Certifying the spin gap of an acyclic C₁₁H₁₃ non-Kekulé triradical in the Pariser–Parr–Pople model

The molecule is C₁₁H₁₃, with the SMILES [CH2]C(=C)C=CC=CC=C([CH2])[CH2]. Its 11 carbons, numbered in that order, have one π orbital each, and the 10 bonds are 1–2–3, 4–5–…–10, 2–4 and 9–11. The Hamiltonian is H = −t Σ hᵢⱼ + U Σ nᵢ↑nᵢ↓ + Σ Vᵢⱼ(nᵢ − 1)(nⱼ − 1), where hᵢⱼ = Σσ (c†ᵢσ cⱼσ + h.c.) hops along a bond. Here t = 2.4 eV and U = 8 eV. The geometry is idealized as flat, with bonds of 1.4 Å and 120° angles; 3–2–4–5, 2–4–5–6, 4–5–6–7, 5–6–7–8, 6–7–8–9 and 7–8–9–11 are trans. The last sum has each pair of atoms once. At r Å apart, Vᵢⱼ is the screened form U/(2√(1 + 0.6117r²)) rounded to 0.01 eV, which at the shortest distances gives 2.70 eV at 1.40 Å, 1.87 eV at 2.42 Å and 1.66 eV at 2.80 Å.

For 11 π electrons in this finite lattice model, E(S) is the lowest energy with total spin S. Which spin lies lowest, and by how much?

Bounds are rounded outwards (lower ones down, upper ones up). Gaps and ratios come from the rounded numbers.

The Hückel levels are ±4.800, ±4.435, ±3.394, ±1.837 and 0 (three times) eV, so 11 free electrons leave an open shell, with three in the three orbitals at 0 eV. That level is spanned by |1⟩ − |3⟩, |1⟩ − |4⟩ + |6⟩ − |8⟩ + |10⟩ and |1⟩ − |4⟩ + |6⟩ − |8⟩ + |11⟩. Atoms 1, 3, 4, 6, 8, 10 and 11 form one sublattice, against four in the other, so Ovchinnikov's rule suggests S = 3/2. The table has the first four of the six possible spins.

S | multiplets | free electrons | E(S) ≤ (Lanczos vector)
1/2 | 104,544 | −28.93 | −18.165
3/2 | 81,675 | −28.93 | −18.299
5/2 | 24,200 | −25.26 | −15.948
7/2 | 2,904 | −18.47 | −11.467

The trial states suggest Δ = E(1/2) − E(3/2) ≈ 0.134 eV, but a positive lower bound on Δ needs a lower bound on E(1/2) above −18.299 eV. We minimize ⟨H⟩ over moments for which ⟨A†B⟩ is a positive semidefinite matrix, and verify the dual solution in interval arithmetic. The sector enters as ⟨A†Z⟩ = 0 for Z = Σnᵢ − 11 and the total Sᶻ − S and S⁺, which annihilate a multiplet's top state. Moments are averaged over particle–hole conjugation and the symmetry (1↔10, 2↔9, 3↔11, 4↔8, 5↔7). Rung 0 draws A and B from 1, cᵢσ, nᵢ, nᵢ↑nᵢ↓, cᵢ↑cᵢ↓ and the spins Sᵢ, and each later rung adds a family, all together with adjoints, spin-rotated images and i ↔ j.

rung | added | moments | seconds | E(1/2) ≥ | E(3/2) ≥ | Δ ≥ | Δ ≤
0 | – | 247 and 247 | 0.3 | −28.932 | −28.932 | −10.633 | 10.767
1 | nᵢ↓cᵢ↑ on the 11 atoms | 332 and 332 | 0.3 | −20.891 | −19.995 | −2.592 | 1.830
2 | c†ᵢσ cⱼσ′ and cᵢσ cⱼσ′ on the 10 bonds | 752 and 752 | 2.0 | −19.689 | −19.084 | −1.390 | 0.919
3 | Sᶻᵢcⱼ↑ + S⁻ᵢcⱼ↓ on the 10 bonds | 1005 and 1005 | 3.7 | −18.915 | −18.701 | −0.616 | 0.536
4 | nᵢcⱼ↑ on the 10 bonds | 1399 and 1399 | 9.2 | −18.856 | −18.641 | −0.557 | 0.476
5 | c†ⱼ↓cᵢ↑cᵢ↓ on the 10 bonds | 1929 and 1929 | 17 | −18.811 | −18.580 | −0.512 | 0.415
6 | Sᶻᵢcₖ↑ + S⁻ᵢcₖ↓ on the 11 pairs i, k two bonds apart | 2724 and 2724 | 43 | −18.604 | −18.495 | −0.305 | 0.330

No rung proves Δ > 0: the last leaves 0.439 eV between the bounds on E(1/2), which is 3.3 times the expected gap. The differences of each rung's two lower bounds, −0.896, −0.605, −0.214, −0.215, −0.231 and −0.109 eV from rung 1 on, are only estimates, and rungs 1, 2, 3, 4, 5 and 6 have the sign opposite to the trial states'.

Fixing Sᶻ = 1/2 alone could never prove this order, since the quartet has such a component too. At rung 5 the bound with no condition on the spin is −18.849 eV, against −18.811 eV for S = 1/2.

Some uncertified moments at rung 6, beside the symmetry-averaged trial states', are:

moment | S = 1/2, optimum | S = 1/2, trial | S = 3/2, optimum | S = 3/2, trial
⟨Sᶻ₁⟩ | 0.114 | 0.046 | 0.328 | 0.331
⟨Sᶻ₂⟩ | −0.030 | −0.031 | −0.088 | −0.099
⟨Sᶻ₃⟩ | 0.113 | 0.045 | 0.328 | 0.333
⟨Sᶻ₄⟩ | 0.051 | 0.172 | 0.173 | 0.189
⟨Sᶻ₅⟩ | −0.023 | −0.075 | −0.072 | −0.096
⟨Sᶻ₆⟩ | 0.050 | 0.186 | 0.160 | 0.184
⟨h₁₂⟩ | 1.116 | 1.151 | 1.122 | 1.141
⟨h₂₃⟩ | 1.117 | 1.146 | 1.121 | 1.138
⟨h₂₄⟩ | 0.892 | 0.793 | 0.867 | 0.828
⟨h₄₅⟩ | 1.252 | 1.295 | 1.265 | 1.286
⟨h₅₆⟩ | 1.133 | 1.083 | 1.114 | 1.099
electrons per orbital at −3.394 | 1.915 | 1.896 | 1.907 | 1.903
electrons per orbital at −1.837 | 1.816 | 1.803 | 1.797 | 1.809
electrons per orbital at 0.000 | 1.000 | 1.000 | 1.000 | 1.000
electrons per orbital at 1.837 | 0.184 | 0.197 | 0.203 | 0.191
electrons per orbital at 3.394 | 0.085 | 0.104 | 0.093 | 0.097

For the plain Hubbard model on the same graph, in units of t, the first rungs give these lower bounds on Δ.

model | E(3/2) ≤ | E(1/2) ≤ | difference | rung 1 | rung 2 | rung 3 | rung 4 | rung 5
Hubbard, U = 1t | −9.861 | −9.820 | 0.041 | −0.364 | −0.310 | −0.107 | −0.098 | −0.083
Hubbard, U = 2t | −8.059 | −8.005 | 0.054 | −0.682 | −0.551 | −0.217 | −0.203 | −0.174
Hubbard, U = 4t | −5.548 | −5.496 | 0.052 | −1.042 | −0.817 | −0.349 | −0.328 | −0.282